Rydberg blockade on a 20-site fragment of the face-centred cubic lattice, at detuning Δ = 0

Among 20 atoms, the blockaded pairs are 1–4, 1–6, 2–5, 2–7, 3–9, 3–10, 4–5, 4–6, 4–11, 5–7, 5–11, 5–12, 6–7, 6–13, 6–14, 7–14, 8–15, 8–16, 9–10, 9–17, 10–11, 10–17, 11–12, 11–18, 12–18, 13–14, 13–19, 14–15, 14–19, 15–16, 15–20, 16–20. No such pair may be doubly excited. In units of half the Rabi frequency, H = −Σ σˣᵢ − Δk on the allowed configurations, where k counts excited atoms and Δ = 0. Bound the lowest energy E₀.

Bounds, including those on Hψ/ψ, ⟨k⟩ and the cliques' levels, are rounded outwards (lower ones down, upper ones up). Widths come from the printed bounds.

Keeping the blockade only inside the cliques {1,4,6}, {2,5,7}, {3}, {8,15,16}, {9,10,17}, {11,12,18}, {13,14,19}, {20} enlarges the space, which can only lower the energy. Each clique is then a superatom whose drive grows as √size, with lowest level −√3 > −1.733 and −√1 = −1, so E₀ ≥ −6×1.733 − 2×1 = −12.398.

Off-diagonal elements are ≤ 0, so E₀ ≥ min Hψ/ψ for any ψ > 0 (Barta). The N(k) configurations with k excitations leave at most F(k) atoms free to be excited. Take ψ = 0.6ᵏ. Then Hψ/ψ (last column) is lowest for an excited set that leaves the most free:
k | N | such a set | its free atoms | F | −k/0.6 − 0.6F ≥
0 | 1 | {} | {1…20} | 20 | −12
1 | 20 | {1} | {2,3,5,7…20} | 17 | −11.87
2 | 158 | {3,17} | {1,2,4…8,11…16,18,19,20} | 16 | −12.94
3 | 636 | {1,3,17} | {2,5,7,8,11…16,18,19,20} | 13 | −12.8
4 | 1404 | {3,8,17,20} | {1,2,4,5,6,7,11,12,13,14,18,19} | 12 | −13.87
5 | 1704 | {1,3,8,17,20} | {2,5,7,11,12,13,14,18,19} | 9 | −13.74
6 | 1079 | {1,2,3,8,17,20} | {11,12,13,14,18,19} | 6 | −13.6
7 | 310 | {1,2,3,8,11,17,20} | {13,14,19} | 3 | −13.47
8 | 32 | {1,2,3,8,11,13,17,20} | {} | 0 | −13.34
So this ψ gives E₀ ≥ −13.87. From above, ψ = 0.6ᵏ weights the rows by N×0.36ᵏ ≈ 1, 7.20, 20.5, 29.7, 23.6, 10.3, 2.35, 0.243, 0.00903. The unrounded weights give ⟨k⟩ ≥ 3.151, so E₀ ≤ −(2/0.6)⟨k⟩ ≤ −10.50.

Now let ψ be any function of k. Barta gives E₀ ≥ −13.43 if every ratio r(k) = ψ(k+1)/ψ(k) has F(k)r(k) ≤ 13.43 − k/r(k−1). Rounding each down:
  r(0) = 13.43/20 → 0.6715
  r(1) = (13.43 − 1/0.6715)/17 → 0.7023
  r(2) = (13.43 − 2/0.7023)/16 → 0.6613
  r(3) = (13.43 − 3/0.6613)/13 → 0.6841
  r(4) = (13.43 − 4/0.6841)/12 → 0.6319
  r(5) = (13.43 − 5/0.6319)/9 → 0.613
  r(6) = (13.43 − 6/0.613)/6 → 0.607
  r(7) = (13.43 − 7/0.607)/3 → 0.6326
and finally 13.43 − 8/0.6326 ≈ 0.78 ≥ 0. This is a tridiagonal eigenproblem with squared off-diagonals (k+1)F(k) = 20, 34, 48, 52, 60, 54, 42, 24. Rayleigh's upper bound replaces F(k) by its mean (k+1)N(k+1)/N(k), giving 20, 2²×158/20 ≈ 31.6, 3²×636/158 ≈ 36.2, 4²×1404/636 ≈ 35.3, 5²×1704/1404 ≈ 30.3, 6²×1079/1704 ≈ 22.8, 7²×310/1079 ≈ 14.1, 8²×32/310 ≈ 6.61.

Or each excited atom brings its own factor:
atoms | neighbours | factor | true occupation ≈
1, 2 | 1: {4,6} | 0.58 | 0.27
3, 8, 17, 20 | 3: {9,10} | 0.82 | 0.33
18, 19 | 18: {11,12} | 0.58 | 0.23
9, 16 | 9: {3,10,17} | 0.41 | 0.07
12, 13 | 12: {5,11,18} | 0.58 | 0.16
4, 7 | 4: {1,5,6,11} | 0.58 | 0.13
10, 15 | 10: {3,9,11,17} | 0.41 | 0.05
5, 6 | 5: {2,4,7,11,12} | 0.58 | 0.06
11, 14 | 11: {4,5,10,12,18} | 0.58 | 0.08
Of the 5344 configurations, none is worse than the first of these three:
  none excited, all free: −12×0.58 − 4×0.82 − 4×0.41 ≥ −11.880
  {18} excited, {1…10,13…17,19,20} free: −1/0.58 − 9×0.58 − 4×0.82 − 4×0.41 ≥ −11.865
  {1} excited, {2,3,5,7…20} free: −1/0.58 − 9×0.58 − 4×0.82 − 4×0.41 ≥ −11.865
So E₀ ≥ −11.880, against −13.87 with one factor.

Barta's and Rayleigh's bounds, each optimized separately, with parameters counted after symmetry and widths relative to the 10.8573 that driving provably gains:
  ψ(k), from the two tridiagonal eigenvalues (8 parameters): [−13.4247, −10.5232], 27%
  a factor per excited atom (9 parameters, 0.1 s): [−11.8272, −10.8259], 9.2%
  × a function of k (16 parameters, 0.1 s): [−11.7930, −10.8292], 8.9%
  × a factor per free atom (22 parameters, 0.2 s): [−10.9773, −10.8565], 1.1%
  × second-neighbour pair factors (39 parameters, 0.8 s): [−10.9289, −10.8567], 0.66%
  eigenvector (all 5344 configurations): [−10.8574, −10.8573]

Eigenvectors also give E₀ ≥ −10.0438 at Δ = −0.25 and −11.7683 at 0.25. By concavity in Δ, the ground state's ⟨k⟩ lies between 4(10.8573 − 10.0438) = 3.254 and 4(11.7683 − 10.8573) = 3.644.